Lower bounds from spin-reflection positivity for a nine-site piece of the triangular lattice in the attractive Hubbard model

The sites, with one orbital each, lie on a triangular grid:

 1   2   3
   4   5   6   7
     8   9

The 15 nearest-neighbour bonds are 1–2–3, 4–5–6–7, 8–9, 1–4, 2–4, 2–5, 3–5, 3–6, 4–8, 5–8, 5–9 and 6–9. The Hamiltonian is H = −t Σ hᵢⱼ + U Σ nᵢ↑nᵢ↓, where hᵢⱼ = Σσ (c†ᵢσ cⱼσ + h.c.) hops along a bond. Here t = −1 and U = −6, so energies are in units of |t|.

E(N) is the lowest energy of this finite lattice model with N electrons. We certify E(10) and its even neighbours.

Bounds are rounded outwards (lower ones down, upper ones up), unless marked ≈. Differences and percentages come from the printed numbers, and errors marked < are rounded up.

Every multiplet of 10 electrons has a state with five of each spin. Its amplitudes form a 126×126 matrix W, indexed by the up and down occupations a and b. H acts as L(W) = TW + WT + D∘W, where T is the one-body operator for five spinless fermions, ∘ multiplies entries and D(a, b) = −6a·b. So D is minus a Gram matrix.

Replacing a Hermitian W by |W| can't raise that term and changes no other, so some lowest state has W₀ ⪰ 0 (Lieb). If W ≻ 0 and L(W) ⪰ eW, then E(10) tr(W₀W) = tr(W₀L(W)) ≥ e tr(W₀W). This matrix form of Barta's bound needs only 126×126 factorizations for 15,876 amplitudes. The one-electron levels are −2.1107, −1.8676, −1.2750, −1.1995, −0.4670, 0.3001, 1.0739, 1.7353 and 3.8105. W = 1 has L(W) = 2T − 30, so the lowest five give e ≈ 2×(−6.9198) − 30 = −43.8396. The best determinant found gives −34.19886 and a converged Lanczos vector −35.54920. Errors below are measured from the latter, as shares of the correlation energy between the two, 1.35034.

The matrix exp(−βT) is a number-projected BCS state, and multiplying its entries by exp(−gD), a Gutzwiller factor, keeps it positive. With tr W² = 1 and δ = 10⁻⁷ added to the diagonal, the largest e and the Rayleigh quotient bracket E(10) (a dash is below −100):

β | g = 0 | g = 0.05 | g = 0.1 | g = 0.2 | g = 0.3
0.15 | [−39.1, −33.7] | [−40.1, −33.0] | [−40.9, −32.3] | [−42.1, −31.4] | [−42.9, −30.7]
0.3 | [−40.5, −34.92] | [−37.6, −34.60] | [−38.7, −33.9] | [−40.6, −32.5] | [−41.9, −31.4]
0.4 | [−59, −34.92] | [−36.53, −35.03] | [−37.7, −34.59] | [−39.8, −33.1] | [−41.3, −31.8]
0.7 | [–, −33.8] | [−49, −35.04] | [−36.29, −35.32] | [−38.2, −34.2] | [−40.1, −32.7]
1.5 | [–, −31.8] | [−71, −33.8] | [−45.2, −34.95] | [−40.3, −34.91] | [−39.6, −33.4]
3 | [–, −31.1] | [−85, −33.2] | [−62, −34.4] | [−53, −34.84] | [−51, −33.5]

The best lower bound here, at β = 0.7 and g = 0.1, errs by 55%, and the best upper bound, at the same point, by 17%. Lanczos vectors grown from W = 1 needn't be positive, so δ is tuned for their lower bounds.

steps | least eigenvalue of W | δ | E(10) ≥ | error | E(10) ≤ | error
4 | −0.009 | 0.03 | −37.02 | 109% | −35.020 | 39%
8 | 0.001 | 0.03 | −36.65 | 82% | −35.456 | 6.9%
12 | 0.002 | 0.01 | −36.48 | 69% | −35.524 | 1.9%
16 | 0.002 | 0.003 | −36.06 | 38% | −35.5440 | 0.39%
24 | 0.002 | 0.001 | −35.74 | 14% | −35.54904 | 0.012%
32 | 0.002 | 10⁻⁴ | −35.565 | 1.2% | −35.54920 | <0.0008%

After 102 Lanczos steps, W's eigenvalues begin 0.673, 0.317, 0.282, 0.228 and 0.198. With δ = 10⁻⁷ it proves −35.54923 ≤ E(10) ≤ −35.54920, in 0.1 s. Other sectors go the same way.

N | size of W | free electrons | E(N) ≥ | E(N) ≤ | E(N) − E(N − 2)
4 | 36 | −7.9566 | −15.1626 | −15.1625 | –
6 | 84 | −10.5066 | −22.3455 | −22.3454 | [−7.1830, −7.1828]
8 | 126 | −12.9056 | −29.2003 | −29.2002 | [−6.8549, −6.8547]
10 | 126 | −13.8396 | −35.5493 | −35.5492 | [−6.3491, −6.3489]
12 | 84 | −13.2394 | −41.4185 | −41.4184 | [−5.8693, −5.8691]
14 | 36 | −11.0916 | −46.7846 | −46.7845 | [−5.3662, −5.3660]

So at N = 10 the next pair costs 0.4796 to 0.4800 more than the last, against 1.5342 for free electrons.